Raising a lower bound one Pauli string at a time: 10 electrons in 8 orbitals of glycolonitrile

Glycolonitrile (C₂H₃NO, SMILES OCC#N, with its heavy atoms numbered from the left). Bond lengths in Å: C2–C3 1.45; C3–N 1.14. We keep 10 electrons in 8 localized RHF/6-31G orbitals, and freeze the other 20. Filled in the mean field: 1 = σ(C2–C3), 2 = sp(N), 3 = p(O), 4 = π(C3–N), 5 = π′(C3–N). Empty: 6 = π*(C3–N), 7 = π*′(C3–N), 8 = σ*(C2–C3).

We keep only the states in which each of the orbital pairs (1, 8), (4, 6) and (5, 7) holds one up and one down electron. Orbitals 2 and 3 stay full. Each electron is then a qubit, which is 0 in the first orbital of its pair and 1 in the second. Qubits 1, 2 and 3 are the pairs' up electrons, and 4, 5 and 6 their down electrons. Leaving out states can only raise the energy, so a lower bound for these qubits is not one for the whole active space. In Pauli strings, with rounded coefficients in millihartree and without its constant or any very small terms, H is defined as the average of this sum and its image under the exchange of qubits 1 ↔ 4, 2 ↔ 5 and 3 ↔ 6:
12 X1 − 1058 Z1 + 24 X2 − 451 Z2 + 13 X3 − 457 Z3 − 33 X1X2 + 2 Y1Y2 + 2 Z1X2 − 33 X1X3 + 2 Y1Y3 + 3 Z1X3 + 152 X1X4 − 40 X1Z4 + 16 Z1Z4 − 74 X1X5 + 13 X1Z5 + 12 Z1X5 − 73 X1X6 + 14 X1Z6 + 11 Z1X6 + 220 X2X3 − 15 X2Z3 − 4 Y2Y3 − 3 Z2X3 + 2 Z2Z3 + 160 X2X5 − 4 X2Z5 + 6 Z2Z5 + 255 X2X6 − 18 X2Z6 − 3 Z2X6 + 8 Z2Z6 + 158 X3X6 − 21 X3Z6 + 7 Z3Z6

E₀ is the lowest eigenvalue of this H. Its energy is linear in the moments, the expectation values of Pauli strings. As H is real, we can take the state to be real, so that strings with an odd number of Y's have moment zero. We also average the state over the exchange, so that a string and its image have the same moment. Minimizing ⟨H⟩ over all values of the moments that meet a chosen set of necessary conditions is a semidefinite program, and gives a lower bound (the moment or sum-of-squares hierarchy, or bootstrap).

The conditions that we impose are:
- Box bounds: every moment is within ±1.
- The square O†O has ⟨O†O⟩ ≥ 0 for every real combination O of the operators in a chosen basis, so that their moment matrix ⟨A†B⟩ is positive semidefinite. The basis can hold 1 and any string on one or two qubits, times i if it has an odd number of Y's. Products follow from X² = Y² = Z² = 1, XY = iZ, YZ = iX and ZX = iY. A moment enters the program when it first appears in H or in a condition, so a larger basis can bring new unknowns. So we test a candidate on the known part of its matrix, leaving out the operators whose products with it are new moments.

This H is small enough to diagonalize, so we do that first. To make a trial state, we take the main kets of the exact lowest state, and optimize and round their amplitudes. This trial state, which we don't normalize, gives an upper bound. Its kets give the qubits in order, with Z = 1 on 0 and Z = −1 on 1.
ψ = 500|000000⟩ − 69|010010⟩ − 67|001001⟩ − 45|001010⟩ − 45|010001⟩ − 35|100100⟩ − 28|011000⟩ − 28|000011⟩ + 21|011011⟩ + 10|010100⟩ + 10|001100⟩ + 10|100010⟩ + 10|100001⟩ + 5|110110⟩ + 5|101101⟩ + 4|001000⟩ + 4|000001⟩ + 3|101110⟩ − 3|011110⟩ + 3|110101⟩ − 3|011101⟩ − 3|110011⟩ − 3|101011⟩ + 2|111100⟩ + 2|100111⟩ − 2|111111⟩
Its energy is U ≈ −2019.175, and its correlation energy, counted from its first ket, is 92. By the gap we mean U minus the lower bound, and by a gain or loss a rise or fall of the lower bound. We also use E₀ to judge our progress and decide when to stop.

We start with these operators in the basis:
Basis: 1, X1, iY1, Z1, X2, iY2, Z2, X3, iY3, Z3, X4, iY4, Z4, X5, iY5, Z5, X6, iY6, Z6
The bound is then −2026.25.

At each step we look for single operators or small groups that would rule out the current minimizer, and shortlist them, mainly by cheap estimates that use ψ. We try each candidate by solving again, and keep the one that raises the bound most per operator. Those that we show or work through are picked afterwards: the winner, and a sample that favours large gains and violations. Choices are made before rounding, and ties or very near ties are broken arbitrarily. Gains, losses and computed bounds follow from the rounded gaps, so a very small gain or loss shows as zero. Moments, matrix entries, weights and other diagnostics are each rounded from unrounded values, so they can disagree in the last digits, or show as zero when small. Numbers are computed in floating point unless they are called proved. Proved bounds are rounded outwards, and the windows between them come from the printed numbers, as do percentages. By the minimizer we mean the optimal moments, taken near their analytic centre if they aren't unique.

If a square averages to −v at the minimizer, forcing it up to zero should raise the bound by about kv²/2, where k is its stiffness. A new operator often gains more than that, since it allows other squares too. One extra solve gives the stiffness of every square: 1/k = gᵀ(∇²Φ)⁻¹g, where g is the gradient of that average with respect to the independent moments, and Φ = −μ Σ log det is the interior-point solver's barrier, summed over the blocks and scalar inequalities, at the central path's point with μ = gap/200.

Step 1. The gap is 7.07. We try 29 candidates, and show 11.
The minimizer has ⟨Z3Z6⟩ = 0.73 (0.96 in ψ), ⟨Z3⟩ = 0.929, ⟨X3X6⟩ = −0.27 and ⟨Y3Y6⟩ = 0.31. For O = iY3 + 0.6 X3 − 0.6 iY3Z6 + 0.3 X6,
⟨O†O⟩ = 1.81 − 2.4⟨Z3⟩ + 0.72⟨Z3Z6⟩ + 0.36⟨X3X6⟩ − 0.36⟨Y3Y6⟩ = 1.810 − 2.230 + 0.526 − 0.097 − 0.112 = −0.103, against 0.051 in ψ.
Adding iY3Z6 would bring in 4 new moments, and give the enlarged matrix the lowest eigenvalue −0.077, whose eigenvector's square has stiffness 1900, which suggests a gain of 5.6. It gains 2.31.
Gains from other candidates: Y2Y5 → 1.34; Z2X5 → 2.07; Z2Z5 → 0.92; iY2Z6 → 2.01; Z2Z6 → 0.82; iZ3Y5 → 2.01; X3Z6 → 2.10; Z3X6 → 2.10; iZ3Y6 → 2.31; Z3Z6 → 1.00.
We keep iY3Z6.

The dual solution is a certificate: it writes ⟨H⟩ as the bound plus nonnegative terms, such as weighted squares. A term's slack is its value in ψ, so the slacks add up to the gap and show where the bound, or ψ, falls short. In a tight certificate, an operator's square can therefore have a large weight only if the operator nearly annihilates ψ. A certificate's split into squares isn't unique, so squares that we quote in different places can come from different splits.

Step 2. The gap is 4.76. We try 30 candidates, and show 7.
The off-diagonal moments that lower the minimizer's energy most, relative to ψ, are ⟨X2X5⟩ = −0.275 (−0.252 in ψ; coefficient 160 in ⟨H⟩, counting every term with this moment), ⟨X2X6⟩ = −0.161 (−0.148 in ψ; coefficient 255 in ⟨H⟩), ⟨X1X4⟩ = −0.151 (−0.139 in ψ; coefficient 152 in ⟨H⟩) and ⟨X3X6⟩ = −0.252 (−0.244 in ψ; coefficient 158 in ⟨H⟩).
The minimizer has ⟨Z1Z4⟩ = 0.947 (1.00 in ψ), ⟨Z1⟩ = 0.987, ⟨X1X4⟩ = −0.15 and ⟨Y1Y4⟩ = 0.15. For O = X1 + 0.5 iY1 − 0.5 X1Z4 − 0.2 iY4,
⟨O†O⟩ = 1.54 − 2⟨Z1⟩ + 0.5⟨Z1Z4⟩ − 0.2⟨Y1Y4⟩ + 0.2⟨X1X4⟩ = 1.540 − 1.974 + 0.474 − 0.030 − 0.030 = −0.020, against 0.0055 in ψ.
Adding X1Z4 would bring in 8 new moments, and give eigenvalue −0.016 and stiffness 19000, so we expect 2.4. It gains 0.69.
Other candidates:
add | lowest eigenvector of the enlarged matrix | eigenvalue −v | eigenvector's square in ψ | k | kv²/2 | gain
iZ1Y4 | 0.8 iY4 + 0.4 X4 − 0.4 iZ1Y4 + 0.1 X1 + … | −0.016 | 0.0009 | 19000 | 2.4 | 0.71
iX2Y5 | 0.6 Z2 + 0.5 Z5 − 0.3 Z1 + 0.3 iX2Y5 + … | −0.088 | 0.040 | 330 | 1.3 | 1.18
iY2X5 | 0.6 Z5 + 0.5 Z2 − 0.3 Z4 + 0.3 iY2X5 + … | −0.088 | 0.040 | 330 | 1.3 | 1.18
iY2Z5 | 0.7 iY2 + 0.4 X2 − 0.4 iY2Z5 + 0.3 X5 + … | −0.068 | 0.0064 | 660 | 1.5 | 1.17
Z2Z5 | 0.5 Z2 + 0.5 Z5 − 0.5 Z2Z5 − 0.5 + … | −0.10 | 0.079 | 110 | 0.55 | 0.28
iY3Z5 | 0.6 X3 + 0.6 iY3 − 0.4 iY3Z5 + 0.4 iY3Z6 + … | −0.045 | 0.015 | 1900 | 1.9 | 1.70
We keep iY3Z5. The new certificate has iY3Z5 in the square of X5 + 0.91 iY5 + 0.3 X2 − 0.21 iY3Z5 + …, with weight 207.

Step 3. The gap is 3.06. We try 29 candidates, and show 7.
Terms with most slack, taking at most one from each block: the square of X3 − 0.54 iY6 + 0.51 iY3 − 0.49 + … with weight 24 has 1.6.
The minimizer has ⟨Z2Z5⟩ = 0.75 (0.96 in ψ), ⟨Z2⟩ = 0.934, ⟨X2X5⟩ = −0.27 and ⟨Y2Y5⟩ = 0.31. For O = iY5 − 0.6 iZ2Y5 + 0.5 X5 + 0.3 X2,
⟨O†O⟩ = 1.7 − 2.2⟨Z2⟩ + 0.6⟨Z2Z5⟩ − 0.36⟨Y2Y5⟩ + 0.3⟨X2X5⟩ = 1.700 − 2.055 + 0.450 − 0.112 − 0.081 = −0.098, against 0.029 in ψ.
Adding iZ2Y5 would bring in 4 new moments, and give eigenvalue −0.070 and stiffness 1900, so we expect 4.7, except that a gain can't exceed the gap. It gains 1.33.
Gains from other candidates: iZ1Y2, iY2Z4 and iY2Z5 → 1.36; Z1X4 and iZ1Y4 → 0.74; iX2Y5 → 0.99; X2Z5 → 1.07; iY2Z5 → 1.32; Z2Z5 → 0.66.
We keep iZ2Y5.

Step 4. The gap is 1.732. We try 29 candidates, and show 10.
The minimizer has ⟨Z1Z4⟩ = 0.948 (1.00 in ψ), ⟨Z1⟩ = 0.987, ⟨X1X4⟩ = −0.15 and ⟨Y1Y4⟩ = 0.15. For O = iY1 + 0.5 X1 − 0.5 iY1Z4 + 0.2 X4,
⟨O†O⟩ = 1.54 − 2⟨Z1⟩ + 0.5⟨Z1Z4⟩ + 0.2⟨X1X4⟩ − 0.2⟨Y1Y4⟩ = 1.540 − 1.974 + 0.474 − 0.030 − 0.030 = −0.020, against 0.0055 in ψ.
Adding iY1Z4 would bring in 7 new moments, and give eigenvalue −0.016 and stiffness 20000, so we expect 2.6, except that a gain can't exceed the gap. It gains 0.732.
Gains from other candidates: iX1Y4 → 0.683; X1Z4 → 0.717; X1Z4 and iY1Z4 → 0.738; iY1X4 → 0.683; Z1Z4 → 0.360; Z2X6 → 0.129; X3Z5 → 0.105; iZ3Y5 and iY5Z6 → 0.533; iX3Y6 and iY3X6 → 0.190.
We keep iY1Z4.

Step 5. The gap is 1.000. We try 30 candidates, and show 6.
Terms with most slack: the square of X6 + 0.87 X3 + 0.75 iY6 + 0.61 iY3 + … with weight 72 has 0.49.
add | eigenvector | −v | in ψ | k | kv²/2 | gain
Z1Z3 | 0.5 Z1 + 0.5 Z3 − 0.5 Z1Z3 − 0.5 | −0.041 | 0.0008 | 85 | 0.071 | 0.022
X1Z4 | 0.8 iY1Z4 + 0.6 X1Z4 − 0.1 iY3 + 0.1 iY4 + … | −0.0015 | 0.0017 | 1000 | 0.001 | 0.006
iY2Z3 | 0.7 X3 + 0.5 iY3Z6 − 0.4 iY2Z3 + 0.2 iY2 + … | −0.012 | 0.0052 | 4000 | 0.29 | 0.386
iZ3Y5 | 0.7 X3 − 0.4 X5 − 0.4 iZ3Y5 + 0.4 iY3Z6 + … | −0.010 | 0.0047 | 3300 | 0.17 | 0.461
Z4X6, iZ4Y6 | 0.5 X6 + 0.5 iY6 − 0.5 Z4X6 − 0.5 iZ4Y6 + … | −0.041 | 0.0008 | 85 | 0.071 | 0.023
Z4Z6 | 0.5 Z4 + 0.5 Z6 − 0.5 Z4Z6 − 0.5 + … | −0.041 | 0.0008 | 85 | 0.071 | 0.022
We keep iZ3Y5. The new certificate has iZ3Y5 in the square of X3 + 0.82 iY3 + 0.26 X6 − 0.26 iZ3Y5 + …, with weight 168.

Step 6. The gap is 0.539. We try 29 candidates, and show 8.
Terms with most slack: the square of X5 − 0.75 iY4 − 0.74 X4 + 0.71 iY5 + … with weight 64 has 0.29.
add | eigenvector | −v | in ψ | k | kv²/2 | gain
Z1Z3 | 0.5 Z1 + 0.5 Z3 − 0.5 Z1Z3 − 0.5 | −0.043 | 0.0008 | 120 | 0.11 | 0.027
Z1X6 | 0.8 X6 + 0.5 iY6 − 0.4 Z1X6 − 0.1 iY3 + … | −0.0092 | 0.0037 | 1100 | 0.047 | 0.018
iY2Z3 | 0.7 X3 + 0.4 iY3Z6 − 0.3 iY2Z3 − 0.2 iZ3Y5 + … | −0.0031 | 0.00080 | 11000 | 0.053 | 0.199
X3Z6 | 0.5 X3Z6 + 0.5 iY3 + 0.4 iY3Z6 + 0.4 X3 + … | −0.0035 | 0.00059 | 920 | 0.006 | 0.075
Z3X6 | 0.6 iY6 + 0.5 Z3X6 + 0.3 iY1Z4 − 0.3 iY1 + … | −0.0034 | 0.0014 | 610 | 0.004 | 0.093
Z4X6 | 0.8 X6 + 0.5 iY6 − 0.4 Z4X6 − 0.1 iY3 + … | −0.011 | 0.0038 | 1100 | 0.067 | 0.021
Z4Z6 | 0.5 Z4 + 0.5 Z6 − 0.5 Z4Z6 − 0.5 + … | −0.043 | 0.0008 | 120 | 0.11 | 0.027
iZ5Y6 | 0.7 X5 + 0.4 iZ2Y5 − 0.3 iZ5Y6 − 0.3 iY3Z5 + … | −0.0032 | 0.00076 | 13000 | 0.067 | 0.206
We keep iZ5Y6. The new certificate has iZ5Y6 in the square of X5 + 0.54 iY5 + 0.28 iZ2Y5 − 0.23 iZ5Y6 + …, with weight 78.

Step 7. The gap is 0.333. We try 29 candidates, and show 10.
Terms with most slack: the square of X3 + 0.81 iY3 + 0.66 iY5 + 0.55 X5 + … with weight 121 has 0.12.
add | eigenvector | −v | in ψ | k | kv²/2 | gain
iZ1Y3 | 0.8 iY3 + 0.4 X3 − 0.3 iZ1Y3 + 0.1 X6 + … | −0.012 | 0.0028 | 950 | 0.068 | 0.027
Z1Z3 | 0.5 Z1 + 0.5 Z3 − 0.5 Z1Z3 − 0.5 | −0.042 | 0.0008 | 130 | 0.11 | 0.026
iZ1Y6 | 0.8 iY6 + 0.5 X6 − 0.3 iZ1Y6 − 0.1 iY3Z6 + … | −0.0094 | 0.0026 | 1300 | 0.057 | 0.023
iY2Z3 | 0.8 X3 + 0.4 iY3Z6 − 0.3 iY2Z3 − 0.2 X2 + … | −0.0016 | 0.00065 | 43000 | 0.055 | 0.082
Z2Z4 | 0.5 Z2 + 0.5 Z4 − 0.5 Z2Z4 − 0.5 + … | −0.023 | 0.0024 | 25 | 0.007 | 0.005
X3Z4 | 0.8 X3 + 0.5 iY3 − 0.3 X3Z4 − 0.1 iY1 + … | −0.0090 | 0.0031 | 1200 | 0.049 | 0.017
iY4Z6 | 0.8 iY4 + 0.6 X4 − 0.2 iY4Z6 − 0.08 X3 + … | −0.0058 | 0.0039 | 2700 | 0.045 | 0.027
Z4X6, iZ4Y6 | 0.5 X6 + 0.5 iY6 − 0.5 Z4X6 − 0.5 iZ4Y6 + … | −0.042 | 0.0008 | 130 | 0.11 | 0.030
iZ4Y6 | 0.8 iY6 + 0.5 X6 − 0.3 iZ4Y6 − 0.1 iY3Z6 + … | −0.012 | 0.0030 | 1200 | 0.086 | 0.027
Z4Z6 | 0.5 Z4 + 0.5 Z6 − 0.5 Z4Z6 − 0.5 + … | −0.042 | 0.0008 | 130 | 0.11 | 0.026
We keep iY2Z3.

With 7 operators added, the bound is −2019.426 and the gap is 0.251. We stop here, because little is left to gain in this way.

Putting every allowed operator into the basis would leave a gap of 0.121.

The sum-of-squares certificate for the conditions that we chose, rounded to rational numbers and verified in exact arithmetic, proves E₀ ≥ −2019.426. These are some of its main squares:
weight | operator | slack
511 | X4 + 0.97 iY4 + 0.15 X1 + 0.14 iY1 + … | 0.087
208 | X3 + 0.86 iY3 + 0.42 X5 + 0.39 iY5 + … | 0.062
159 | X5 + 0.82 iY5 + 0.35 X2 − 0.23 iY3Z5 + … | 0.046
47 | X2 + 0.89 iY2 − 0.4 iZ2Y5 + 0.31 X6 + … | 0.009
33 | X6 + 0.93 iY6 − 0.44 iY3Z6 − 0.24 iY2 + … | 0.030
14 | iY1 + 0.94 X1 − 0.27 Z4 + 0.25 Z1 + … | 0.009
To see why X4 and iY4 go together, note that X4|000000⟩ = −iY4|000000⟩. So this ket of ψ is annihilated by X4 + iY4. Its square averages to 0.023 in ψ, against 1.0 for X4 alone.
Note that X3|000000⟩ = −iY3|000000⟩. So this ket of ψ is annihilated by X3 + iY3. Its square averages to 0.12 in ψ, against 1.0 for X3 alone.
Note that X5|000000⟩ = −iY5|000000⟩. So this ket of ψ is annihilated by X5 + iY5. Its square averages to 0.12 in ψ, against 1.0 for X5 alone.

With the trial state, we have proved −2019.426 ≤ E₀ ≤ −2019.175, a window of 0.251, or 0.27% of ψ's correlation energy. Our earlier diagonalization gave E₀ ≈ −2019.296, so the lower bound is off by 0.130 and the upper by 0.121.